Casimir bounds for a Heisenberg magnet in a field on a tetrahedron

Site i has spin sᵢ and spin vector Sᵢ (ħ = 1). Enclose the lowest eigenvalue E₀ of
  (a) H = S₁·S₂ + S₁·S₃ + S₁·S₄ + S₂·S₃ + S₂·S₄ + S₃·S₄ − 2Σᵢ Sᵢᶻ, with all spins 1
  (b) H = S₁·S₂ + S₁·S₃ + S₁·S₄ + S₂·S₃ + S₂·S₄ + S₃·S₄ − 3Σᵢ Sᵢᶻ, with all spins 3/2
  (c) H = S₁·S₂ + S₁·S₃ + S₁·S₄ + S₂·S₃ + S₂·S₄ + S₃·S₄ − 3Σᵢ Sᵢᶻ, with all spins 1

Bounds are rounded outwards (lower ones down, upper ones up).

(a) Giving each term its own lowest eigenvalue, E₀ ≥ −20. Larger blocks can do better, and the addition of angular momenta solves some of them.

If the spins of two groups of sites add up to p ≥ q, the scalar product of their spin vectors is at least −q(p + 1). Two groups of sites whose spins add up to p and q have, at total spin S, a scalar product of at least [S(S+1) − p(p+1) − q(q+1)]/2. When a block's field μ equals one of its allowed values of S, S(S+1)/2 − μS is least there. Allowing single bonds to take shares of the field, write H as the sum of the left sides in
  S₁·S₂ − (S₁ + S₂)ᶻ ≥ (2 − 2·2)/2 − 1 = −2
  S₁·S₃ ≥ −1·2 = −2
  S₁·S₄ − (S₁ + S₄)ᶻ ≥ −2
  S₂·S₃ − (S₂ + S₃)ᶻ ≥ −2
  S₂·S₄ ≥ −2
  S₃·S₄ − (S₃ + S₄)ᶻ ≥ −2
The shared terms add up: −1 − 1 = −2 for S₁ᶻ, S₂ᶻ, S₄ᶻ, S₃ᶻ. So E₀ ≥ −12.

Allowing stars (a site with some of its neighbours), write H as the sum of the left sides in
  (2/3)[S₁·S₂ − (S₁ + S₂)ᶻ] ≥ (2/3)[(2 − 2·2)/2 − 1] = −4/3
  (2/3)[S₁·S₃ − (S₁ + S₃)ᶻ] ≥ −4/3
  (2/3)[S₁·S₄ − (S₁ + S₄)ᶻ] ≥ −4/3
  (2/3)[S₂·S₃ − (S₂ + S₃)ᶻ] ≥ −4/3
  (2/3)[S₂·S₄ − (S₂ + S₄)ᶻ] ≥ −4/3
  (2/3)[S₃·S₄ − (S₃ + S₄)ᶻ] ≥ −4/3
  (1/6)S₁·(S₂ + S₃ + S₄) ≥ −(1/6)·1·4 = −2/3
  (1/6)S₂·(S₁ + S₃ + S₄) ≥ −2/3
  (1/6)S₃·(S₁ + S₂ + S₄) ≥ −2/3
  (1/6)S₄·(S₁ + S₂ + S₃) ≥ −2/3
Here 2/3 + 1/6 + 1/6 = 1 for S₁·S₂, S₁·S₃, S₁·S₄, S₂·S₃, S₂·S₄, S₃·S₄; −2/3 − 2/3 − 2/3 = −2 for S₁ᶻ, S₂ᶻ, S₃ᶻ, S₄ᶻ. So E₀ ≥ −32/3 ≥ −10.6667.

Over all pairs of a group with total spin S, Σ Sᵢ·Sⱼ = [S(S+1) − Σ sᵢ(sᵢ+1)]/2. Allowing fully connected groups, write H as the sum of the left sides in
  S₁·S₂ + S₁·S₃ + S₁·S₄ + S₂·S₃ + S₂·S₄ + S₃·S₄ − 2(S₁ + S₂ + S₃ + S₄)ᶻ ≥ (6 − 4·2)/2 − 4 = −5
Here −1·2 = −2 for S₁ᶻ, S₂ᶻ, S₃ᶻ, S₄ᶻ. So E₀ ≥ −5.

For an upper bound, take the state with
  the singlet S₁·S₄ = −2
  S₂ᶻ = S₃ᶻ = 1
A bond between separate factors of the state gives ⟨Sᵢᶻ⟩⟨Sⱼᶻ⟩. This gives ⟨H⟩ = −2 + 1 − 2·2 = −5. The bounds meet, so E₀ = −5.

(b) Term by term, E₀ ≥ −81/2.

Allowing single bonds to take shares of the field, write H as the sum of the left sides in
  S₁·S₂ − (S₁ + S₂)ᶻ ≥ (2 − 2·(15/4))/2 − 1 = −15/4
  S₁·S₃ − (S₁ + S₃)ᶻ ≥ −15/4
  S₁·S₄ − (S₁ + S₄)ᶻ ≥ −15/4
  S₂·S₃ − (S₂ + S₃)ᶻ ≥ −15/4
  S₂·S₄ − (S₂ + S₄)ᶻ ≥ −15/4
  S₃·S₄ − (S₃ + S₄)ᶻ ≥ −15/4
Here −1 − 1 − 1 = −3 for S₁ᶻ, S₂ᶻ, S₃ᶻ, S₄ᶻ. So E₀ ≥ −45/2 = −22.5. Allowing stars gains nothing.

Allowing fully connected groups, write H as the sum of the left sides in
  S₁·S₂ + S₁·S₃ + S₁·S₄ + S₂·S₃ + S₂·S₄ + S₃·S₄ − 3(S₁ + S₂ + S₃ + S₄)ᶻ ≥ (12 − 4·(15/4))/2 − 9 = −21/2
Here −1·3 = −3 for S₁ᶻ, S₂ᶻ, S₃ᶻ, S₄ᶻ. So E₀ ≥ −21/2 = −10.5.

For an upper bound, take the state with
  the singlet S₁·S₄ = −15/4
  S₂ᶻ = S₃ᶻ = 3/2
This gives ⟨H⟩ = −15/4 + (3/2)·(3/2) − 3·3 = −21/2 = −10.5. The bounds meet, so E₀ = −21/2 = −10.5.

(c) Term by term, E₀ ≥ −24.

Allowing single bonds to take shares of the field, write H as the sum of the left sides in
  S₁·S₂ − (S₁ + S₂)ᶻ ≥ −2
  S₁·S₃ − (S₁ + S₃)ᶻ ≥ −2
  S₁·S₄ − (S₁ + S₄)ᶻ ≥ −2
  S₂·S₃ − (S₂ + S₃)ᶻ ≥ −2
  S₂·S₄ − (S₂ + S₄)ᶻ ≥ −2
  S₃·S₄ − (S₃ + S₄)ᶻ ≥ −2
Here −1 − 1 − 1 = −3 for S₁ᶻ, S₂ᶻ, S₃ᶻ, S₄ᶻ. So E₀ ≥ −12. Allowing stars gains nothing.

Allowing fully connected groups, write H as the sum of the left sides in
  S₁·S₂ + S₁·S₃ + S₁·S₄ + S₂·S₃ + S₂·S₄ + S₃·S₄ − 3(S₁ + S₂ + S₃ + S₄)ᶻ ≥ (12 − 4·2)/2 − 9 = −7
Here −1·3 = −3 for S₁ᶻ, S₂ᶻ, S₃ᶻ, S₄ᶻ. So E₀ ≥ −7.

For an upper bound, take the state with
  the singlet S₁·S₄ = −2
  S₂ᶻ = S₃ᶻ = 1
This gives ⟨H⟩ = −2 + 1 − 3·2 = −7. The bounds meet, so E₀ = −7.